Local energies for hard-core bosons on a sawtooth ring of four triangles

The bonds ⟨ij⟩ are 1–2, 1–3, 1–7, 1–8, 2–3, 3–4, 3–5, 4–5, 5–6, 5–7, 6–7, 7–8. N bosons, at most one to a site, have H = Σ [V nᵢnⱼ − t(bᵢ†bⱼ + bⱼ†bᵢ)]. Enclose the lowest eigenvalue E₀ for
  (a) N = 2; t = 1 on 1–3, 1–7, 3–5, 5–7 and 2 elsewhere; V = 3 on 1–3, 1–7, 3–5, 5–7 and 4 elsewhere
  (b) N = 2; t = 1 on 1–3, 1–7, 3–5, 5–7 and 3 elsewhere; V = 6
  (c) N = 2; t = 3; V = 2

Bounds are rounded outwards (lower ones down, upper ones up). Percentages come from the rounded numbers as printed.

(a) No off-diagonal element is positive, so by Perron–Frobenius some ground state is nonnegative and has every symmetry. Up to the site permutations (1 3 5 7)(2 4 6 8) and (1 3)(4 8)(5 7), the amplitudes (with their weights) are ψ₁ on 11000000 (8), ψ₂ on 10100000 (4), ψ₃ on 10010000 (8), ψ₄ on 10001000 (2), ψ₅ on 01010000 (4), ψ₆ on 01000100 (2). The weight w counts the configurations that share an amplitude. H is symmetric for the squared norm Σ wψ², and ⟨H⟩ = Σ wψ(Hψ)/Σ wψ². On the amplitudes, H acts as
  (Hψ)₁ = 3ψ₁ − 2ψ₂ − ψ₃ − 2ψ₅
  (Hψ)₂ = −4ψ₁ + 3ψ₂ − 4ψ₃ − 2ψ₄
  (Hψ)₃ = −ψ₁ − 2ψ₂ − ψ₃ − 2ψ₄ − 2ψ₅ − 2ψ₆
  (Hψ)₄ = −4ψ₂ − 8ψ₃
  (Hψ)₅ = −4ψ₁ − 4ψ₃
  (Hψ)₆ = −8ψ₃
The row sums are −2, −7, −10, −12, −8, −8, so E₀ ≥ −12 (Gershgorin).

For any positive ψ, the lowest level is a weighted average of the entry-by-entry ratios Hψ/ψ, as the overlap of ψ with that nonnegative ground state shows. So the least ratio is a lower bound (Barta), while ⟨H⟩ is an upper bound. ψ = (1, 2, 3, 4, 2, 3) gives Hψ = (−8, −18, −26, −32, −16, −24), with ratios of about −8, −9, −8.67, −8, −8, −8. The least gives E₀ ≥ −9, and ⟨H⟩ = (−64 − 144 − 624 − 256 − 128 − 144)/(8 + 16 + 72 + 32 + 16 + 18) = −680/81 ≤ −8.3950.

ψ = (5, 11, 16, 20, 10, 15) gives Hψ = (−43, −91, −133, −172, −84, −128), with ratios of about −8.6, −8.27, −8.31, −8.6, −8.4, −8.53. The least gives E₀ ≥ −43/5 = −8.6, and ⟨H⟩ = (−1720 − 4004 − 17024 − 6880 − 3360 − 3840)/(200 + 484 + 2048 + 800 + 400 + 450) ≤ −8.4043.

ψ = (21, 45, 65, 83, 41, 62) gives Hψ = (−174, −375, −548, −700, −344, −520), with ratios of about −8.29, −8.33, −8.43, −8.43, −8.39, −8.39. The least gives E₀ ≥ −700/83 ≥ −8.4338, and ⟨H⟩ = (−29232 − 67500 − 284960 − 116200 − 56416 − 64480)/(3528 + 8100 + 33800 + 13778 + 6724 + 7688) ≤ −8.4053.

Hence −8.4338 ≤ E₀ ≤ −8.4053, a gap of 0.34% of the trial energy's depth below the best unsymmetrized configuration (at 0). Numerically (uncertified) E₀ ≈ −8.4056, so the lower bound has 99% of the slack.

(b) Now
  (Hψ)₁ = 5ψ₁ − 3ψ₂ − ψ₃ − 3ψ₅
  (Hψ)₂ = −6ψ₁ + 6ψ₂ − 6ψ₃ − 2ψ₄
  (Hψ)₃ = −ψ₁ − 3ψ₂ − ψ₃ − 3ψ₄ − 3ψ₅ − 3ψ₆
  (Hψ)₄ = −4ψ₂ − 12ψ₃
  (Hψ)₅ = −6ψ₁ − 6ψ₃
  (Hψ)₆ = −12ψ₃
The row sums are −2, −8, −14, −16, −12, −12, so E₀ ≥ −16.

ψ = (2, 3, 5, 6, 4, 5) gives Hψ = (−16, −36, −61, −72, −42, −60), with ratios −8, −12, −12.2, −12, −10.5, −12. The least gives E₀ ≥ −61/5 = −12.2, and ⟨H⟩ = (−256 − 432 − 2440 − 864 − 672 − 600)/(32 + 36 + 200 + 72 + 64 + 50) = −2632/227 ≤ −11.5947.

ψ = (18, 37, 64, 78, 42, 66) gives Hψ = (−211, −426, −751, −916, −492, −768), with ratios of about −11.72, −11.51, −11.73, −11.74, −11.71, −11.64. The least gives E₀ ≥ −458/39 ≥ −11.7436, and ⟨H⟩ = (−30384 − 63048 − 384512 − 142896 − 82656 − 101376)/(2592 + 5476 + 32768 + 12168 + 7056 + 8712) ≤ −11.7034.

Hence −11.7436 ≤ E₀ ≤ −11.7034, a gap of 0.34% of the trial energy's depth below the best unsymmetrized configuration (at 0). Numerically E₀ ≈ −11.7037, so the lower bound has over 99% of the slack.

(c) Now
  (Hψ)₁ = −ψ₁ − 3ψ₂ − 3ψ₃ − 3ψ₅
  (Hψ)₂ = −6ψ₁ + 2ψ₂ − 6ψ₃ − 6ψ₄
  (Hψ)₃ = −3ψ₁ − 3ψ₂ − 3ψ₃ − 3ψ₄ − 3ψ₅ − 3ψ₆
  (Hψ)₄ = −12ψ₂ − 12ψ₃
  (Hψ)₅ = −6ψ₁ − 6ψ₃
  (Hψ)₆ = −12ψ₃
The row sums are −10, −16, −18, −24, −12, −12, so E₀ ≥ −24.

ψ = (2, 4, 4, 6, 3, 3) gives Hψ = (−35, −64, −66, −96, −36, −48), with ratios −17.5, −16, −16.5, −16, −12, −16. The least gives E₀ ≥ −35/2 = −17.5, and ⟨H⟩ = (−560 − 1024 − 2112 − 1152 − 432 − 288)/(32 + 64 + 128 + 72 + 36 + 18) = −2784/175 ≤ −15.9085.

ψ = (7, 13, 13, 19, 8, 10) gives Hψ = (−109, −208, −210, −312, −120, −156), with ratios of about −15.57, −16, −16.15, −16.42, −15, −15.6. The least gives E₀ ≥ −312/19 ≥ −16.4211, and ⟨H⟩ = (−6104 − 10816 − 21840 − 11856 − 3840 − 3120)/(392 + 676 + 1352 + 722 + 256 + 200) ≤ −16.0022.

ψ = (31, 60, 60, 90, 34, 45) gives Hψ = (−493, −966, −960, −1440, −546, −720), with ratios of about −15.90, −16.1, −16, −16, −16.06, −16. The least gives E₀ ≥ −161/10 = −16.1, and ⟨H⟩ = (−122264 − 231840 − 460800 − 259200 − 74256 − 64800)/(7688 + 14400 + 28800 + 16200 + 4624 + 4050) ≤ −16.0127.

Hence −16.1 ≤ E₀ ≤ −16.0127, a gap of 0.55% of the trial energy's depth below the best unsymmetrized configuration (at 0). Numerically E₀ ≈ −16.0129, so the lower bound has over 99% of the slack.